From D towards DQG, one inequality at a time: the H₈⁻ antiprism at 1.00 Å, (9e, 8o)

The 8 protons form a square antiprism, whose edges all have the length 1.00 Å. H is the Coulomb Hamiltonian of 9 electrons in the 8 natural orbitals of a ²B₁ CASSCF/6-31G solution. This finite model is defined by its integrals in double precision, and its lower bounds say nothing about the continuum.

Orbitals (C2v labels; main atomic weights):
1 (a₁): σ; H1/H2/H3/H4 1s 48%, H5/H7 1s 25%
2 (b₁): σ; H1/H2/H3/H4 1s 53%, H6/H8 1s 47%
3 (b₂): σ; H5/H7 1s 51%, H1/H2/H3/H4 1s 48%
4 (a₁): mixed; H1/H2/H3/H4 1s 49%, H5/H7 1s 25%
5 (b₁): σ*; H6/H8 1s 41%, H1/H2/H3/H4 1s 36%, non-valence 23%
6 (b₂): σ*; H1/H2/H3/H4 1s 51%, H5/H7 1s 48%
7 (a₁): σ*; H6/H8 1s 50%, H5/H7 1s 48%
8 (a₂): σ*

The determinant Φ with occupations |22221000⟩ and unpaired spins up lies at −3.7549 hartree. E is H's lowest doublet eigenvalue, in millihartree (mEh) from there, and −E will be called the correlation energy. Starting from the D lower bound, how much does each short violated inequality of type Q or G buy?

Energy bounds are rounded outwards (lower ones down, upper ones up). The gaps and percentages that follow come from the printed numbers.

⟨H⟩ is linear in the one- and two-electron density matrices (the moments), so its minimum under conditions that every state obeys is a lower bound, here certified in interval arithmetic. The minimizing moments are called the optimum. With annihilators a, occupations n = a†a and their total N, ⟨B†B⟩ ≥ 0 for any linear combination B of monomials aa (D), a†a† (Q) or a†a (G). With S_z = S = 1/2, the sum rules are ⟨X(N↑ − 5)⟩ = ⟨X(N↓ − 4)⟩ = ⟨XS₊⟩ = 0 for X = 1 or a†a.

Full CI (588 ²B₁ functions) gives a state Ψ with the leading weights |22221000⟩ 0.944, |22111110⟩ 0.0053, |21211101⟩ 0.0050, |22021200⟩ 0.0044, |22211010⟩ 0.0039, |22201200⟩ 0.0036 and occupations 1.993, 1.973, 1.968, 1.966, 0.999, 0.039, 0.031, 0.031. Ψ proves E ≤ −74.7 and is numerically exact, so a lower bound's gap to that is its own slack. D gives E ≥ −5004.9, a gap of 6600% of the correlation energy, and DQG gives E ≥ −98.7 (32%, in 0.4 s). Each step below finds a few monomials that expose a violation in the last optimum, imposes the condition on all their combinations (a small block of its matrix), and minimizes again. Progress is given as a share of the way from D to DQG. Moments are uncertified, and those of the D optimum include the occupations 4.217, 1.818, 2.513, 0.167, 0.039, 0.067, 0.089, 0.089.

Step 1. The optimum violates G on orbitals 1, 2 [σ]. Take B₁ = a†₂↑a₁↑ and B₂ = a†₁↓a₂↓.
rounded mean of | Ψ | D
B₁†B₁ = n₁↑(1−n₂↑) = n₁↑ − n₁↑n₂↑ | 0.010 | −1.486
B₂†B₂ = (1−n₁↓)n₂↓ = n₂↓ − n₁↓n₂↓ | 0.004 | −1.502
B₁†B₂ = a†₁↑a₂↑a†₁↓a₂↓ = a†₁↑a†₁↓a₂↓a₂↑ | 0.002 | −3.692
The last column's −1.502 for B₂ is already impossible, and the cross term makes it worse. For B = B₁ + B₂, ⟨B†B⟩ = −1.486 − 1.502 − 2×3.692 = −10.372, against 0.018 in Ψ. Then E ≥ −4855.7, up by 149.2, and 3.0% of the way.

Step 2. The optimum violates G on orbitals 1, 3 [σ]. For B = a†₃↑a₁↑, B†B = n₁↑(1−n₃↑) = n₁↑ − n₁↑n₃↑ has the mean 0.016 in Ψ, but −6.748 in that optimum. Then E ≥ −4369.0, up by 486.7, and 13% of the way.

Step 3. The optimum violates G on orbitals 1 [σ] and 4 [mixed]. For B = a†₁↑a₄↑, B†B = (1−n₁↑)n₄↑ = n₄↑ − n₁↑n₄↑ has the mean 0.003 in Ψ, but −3.935 in that optimum. Then E ≥ −3816.8, up by 552.2, and 24% of the way.

Step 4. The optimum violates G on orbitals 1, 3 [σ]. Take B₁ = a†₁↓a₃↑ and B₂ = a†₃↓a₁↑.
rounded mean of | Ψ | after step 3
B₁†B₁ = (1−n₁↓)n₃↑ = n₃↑ − n₁↓n₃↑ | 0.003 | −0.060
B₂†B₂ = n₁↑(1−n₃↓) = n₁↑ − n₁↑n₃↓ | 0.015 | −0.568
B₁†B₂ = a†₃↑a₁↓a†₃↓a₁↑ = −a†₃↑a†₃↓a₁↓a₁↑ | −0.002 | 3.241
The last column's −0.568 for B₂ is already impossible, and the cross term makes it worse. For B = B₁ − B₂, ⟨B†B⟩ = −0.060 − 0.568 − 2×3.241 = −7.110, against 0.022 in Ψ. Then E ≥ −3482.2, up by 334.6, and 31% of the way.

Step 5. The optimum violates G on orbital 1 [σ]. For B = a†₁↑a₁↓, B†B = (1−n₁↑)n₁↓ = n₁↓ − n₁↑n₁↓ has the mean 0.002 in Ψ, but −1.490 in that optimum. Then E ≥ −3292.8, up by 189.4, and 35% of the way.

Step 6. The optimum violates G on orbitals 1 [σ] and 4 [mixed]. For B = a†₁↑a₄↓, B†B = (1−n₁↑)n₄↓ = n₄↓ − n₁↑n₄↓ has the mean 0.002 in Ψ, but −1.749 in that optimum. Then E ≥ −3276.8, up by 16.0, and 35% of the way.

Step 7. The optimum violates G on orbitals 1, 3 [σ]. For B = a†₁↓a₃↓, B†B = (1−n₁↓)n₃↓ = n₃↓ − n₁↓n₃↓ has the mean 0.004 in Ψ, but −1.576 in that optimum. Then E ≥ −3234.0, up by 42.8, and 36% of the way.

Step 8. The optimum violates G on orbitals 1 [σ] and 4 [mixed]. For B = a†₁↓a₄↓, B†B = (1−n₁↓)n₄↓ = n₄↓ − n₁↓n₄↓ has the mean 0.004 in Ψ, but −1.630 in that optimum. Then E ≥ −3117.8, up by 116.2, and 38% of the way.

Step 9. The optimum violates G on orbitals 1, 2 [σ]. For B = a†₁↑a₂↓, B†B = (1−n₁↑)n₂↓ = n₂↓ − n₁↑n₂↓ has the mean 0.002 in Ψ, but −1.248 in that optimum. Then E ≥ −3090.9, up by 26.9, and 39% of the way.

Step 10. The optimum violates G on orbitals 1 [σ] and 5 [σ*]. For B = a†₁↑a₅↑, B†B = (1−n₁↑)n₅↑ = n₅↑ − n₁↑n₅↑ has the mean 0.003 in Ψ, but −1.226 in that optimum. Then E ≥ −3066.1, up by 24.8, and 40% of the way.

Some later steps, taken in the same way:
step | type | the block's lowest eigenvalue | E ≥ | of the way | gap over −E
15 | G | −1.3 | −2895.7 | 43% | 3776%
20 | Q | −1.1 | −2533.1 | 50% | 3291%
30 | G | −0.59 | −2367.5 | 54% | 3069%
40 | G | −0.78 | −2190.0 | 57% | 2832%

At step 10, withdrawing the block of step 1, 2, 3, 4, 5, 6, 7, 8, 9 or 10 would cost 681.7, 528.4, 436.8, 66.5, 13.8, 20.2, 179.5, 153.7, 32.8 or 24.8 mEh. After step 40, the whole matrices still have an eigenvalue of −0.74 in Q and −2.7 in G.